Casimir bounds for spins 2 on a centred wheel with 7 spokes

All 8 sites have spin s = 2. H = Σ J Sᵢ·Sⱼ over 14 bonds:
J = 2 on 1–2, 1–7, 2–3, 3–4, 4–5, 5–6, 6–7
J = 1 on 1–8, 2–8, 3–8, 4–8, 5–8, 6–8, 7–8
Bound E₀, the lowest of its 390,625 energies, by splitting H into solvable pieces.

Bounds are rounded outwards (lower ones down, upper ones up). Gaps, the slack and its shares come from the printed numbers.

If H is a sum of pieces, E₀ is at least the sum of their lowest eigenvalues. S(A) sums the spins on the sites A, so S(A)² = Σ s(s+1) + 2Σ Sᵢ·Sⱼ. Two such spins of sizes a and b, coupled to c (written a ⊗ b → c), have S(A)·S(B) = [c(c+1) − a(a+1) − b(b+1)]/2. Images are under the 14 symmetries generated by (2 7)(3 6)(4 5) and (1 2 3 4 5 6 7).

Minimizing each bond, E₀ ≥ −7×2×2×(2 + 1) − 7×2×(2 + 1) = −126. That would need S₈·S(1…7) = −7×6 = −42, below its minimum −30.

A star is a site with some of its neighbours. A linear program shares the couplings among stars:
  S₁·S(2,7,8) ≥ −2×(6 + 1) = −14 [7 images]
Pairs in several pieces get their full J: 2×1 = 2 on 1–2 (and pairs equivalent by symmetry). So E₀ ≥ −7×14 = −98. No weights do better: ⟨Sᵢ·Sⱼ⟩ = −5 on 1–2, 1–7, 2–3, 3–4, 4–5, 5–6, 6–7; −4 on 1–8, 2–8, 3–8, 4–8, 5–8, 6–8, 7–8 obeys all such inequalities at this energy. But it makes S(1,2,8)² = 18 + 2×(−5 − 2×4) = −8, below its minimum 0.

Adding triangles:
  0.75 S₁·S(2,7) ≥ −0.75×2×(4 + 1) = −7.5; likewise S₂·S(1,3), S₃·S(2,4), S₄·S(3,5), S₅·S(4,6), S₆·S(5,7) and S₇·S(1,6)
  0.25 S(1,2,8)² ≥ 0; likewise S(1,7,8)², S(2,3,8)², S(3,4,8)², S(4,5,8)², S(5,6,8)² and S(6,7,8)²
Pairs in several pieces get their full J: 2×0.75 + 0.5 = 2 on 1–2; 2×0.5 = 1 on 1–8 (and pairs equivalent by symmetry). Subtract the squares' s(s+1) terms, 5.25×6 = 31.5. So E₀ ≥ −7×7.5 − 31.5 = −84. Bicliques such as S(1,3)·S(2,8) gain nothing.

S(A)², S(B)² and S(A)·S(B) commute, so mixed pieces are solvable too, bonded or not:
  S₈·S(1…7) + (7/19) S(1…7)² is least at 2 ⊗ 2 → 0: (−6) + (7/19)×6 = −72/19
  −(12/19) S₁·S(3,4,5,6) + (4/19) S(3,4,5,6)² is least at 2 ⊗ 3 → 5: −(12/19)×6 + (4/19)×12 = −24/19 [7 images]
  −(3/19) S₁·S(3,6) + (1/19) S(3,6)² is least at 2 ⊗ 3 → 5: −(3/19)×6 + (1/19)×12 = −6/19 [7 images]
Pairs in several pieces get their full J: 14/19 + 3×8/19 = 2 on 1–2; 14/19 + 2×8/19 − 2×3/19 − 2×12/19 = 0 on 1–3; 14/19 + 8/19 + 2/19 − 2×12/19 = 0 on 1–4 (and pairs equivalent by symmetry). Subtract the squares' s(s+1) terms, (175/19)×6 = 1050/19. So E₀ ≥ −72/19 − 7×24/19 − 7×6/19 − 1050/19 = −1332/19.

Any state's mean energy bounds E₀ from above. A collinear state with 2, 3, 5, 7 down frustrates 1–8, 2–3, 4–8, 6–8 and gives −6×8 − 4×4 + 3×4 + 8 = −44. In a coupled state Sᵢ acts as gᵢS(A) (projection theorem), with g = 1 at first. Joining A to B adds the energy K times the product S(A)·S(B), where K = Σ J gᵢgⱼ over the bonds between them:
  Align S(1,6) to 4: g = 1/2.
  Align S(2,4) to 4: g = 1/2.
  Align S(5,8) to 4: g = 1/2, inner bonds 1×4 = 4.
  S(1,6) with S₇, 4 ⊗ 2 → 2: product (6 − 20 − 6)/2 = −10, K = 2×2×(1/2) = 2, energy −20; g scales by (20 − 10)/6 = 5/3 and −2/3.
  S(1,6,7) with S(5,8), 2 ⊗ 4 → 2: product (6 − 6 − 20)/2 = −10, K = 2×1×(1/2)×(5/6) + 2×(1/2)×(5/6) + 1×(−2/3)×(1/2) = 4/3, energy −40/3; g scales by (6 − 10)/6 = −2/3 and 5/3.
  S(1,5,6,7,8) with S₃, 2 ⊗ 2 → 4: product (20 − 6 − 6)/2 = 4, K = 1×(5/6) = 5/6, energy 10/3; g scales by 1/2 and 1/2.
  S(1,3,5,6,7,8) with S(2,4), 4 ⊗ 4 → 0: product (0 − 20 − 20)/2 = −20, K = 2×(−5/18)×(1/2) + 2×2×(1/2)×(1/2) + 2×(5/12)×(1/2) + 2×1×(5/12)×(1/2) = 14/9, energy −280/9.
So E₀ ≤ 4 − 20 − 40/3 + 10/3 − 280/9 = −514/9, with S = 0.

method | certified E₀ | relative gap to −64.984
14 bonds | ≥ −126.000 | 94%
+ 148 stars | ≥ −98.000 | 51%
+ 7 triangles | ≥ −84.000 | 29%
+ 7 bicliques | ≥ −84.000 | 29%
15 pieces as above | ≥ −70.106 | 7.9%
SDP, ⟨O†O⟩ ≥ 0 for O linear in the spins (4 moments, <0.1 s) | ≥ −78.444 | 21%
SDP, O quadratic (44 moments, <0.1 s) | ≥ −66.569 | 2.4%
collinear | ≤ −44.000 | 32%
coupled | ≤ −57.111 | 12%
matrix-product state (80 multiplets kept, S = 0, 1 s) | ≤ −64.984 | 0

Uncertified ⟨Sᵢ·Sⱼ⟩, averaged over images, in the matrix-product state (coupled state in brackets): −4.21 (−3.65) on 1–2, −0.86 (−0.86) on 1–8. The last split's slack, −64.984 + 70.106 = 5.122, divides among its pieces by how far their means in that state (from unrounded correlations) exceed their minima:
piece | mean | minimum | share with images
−(12/19) S₁·S(3,4,5,6) + (4/19) S(3,4,5,6)² | −0.65 | −24/19 | 84%
−(3/19) S₁·S(3,6) + (1/19) S(3,6)² | −0.197 | −6/19 | 16%
S₈·S(1…7) + (7/19) S(1…7)² | −72/19 | −72/19 | 0%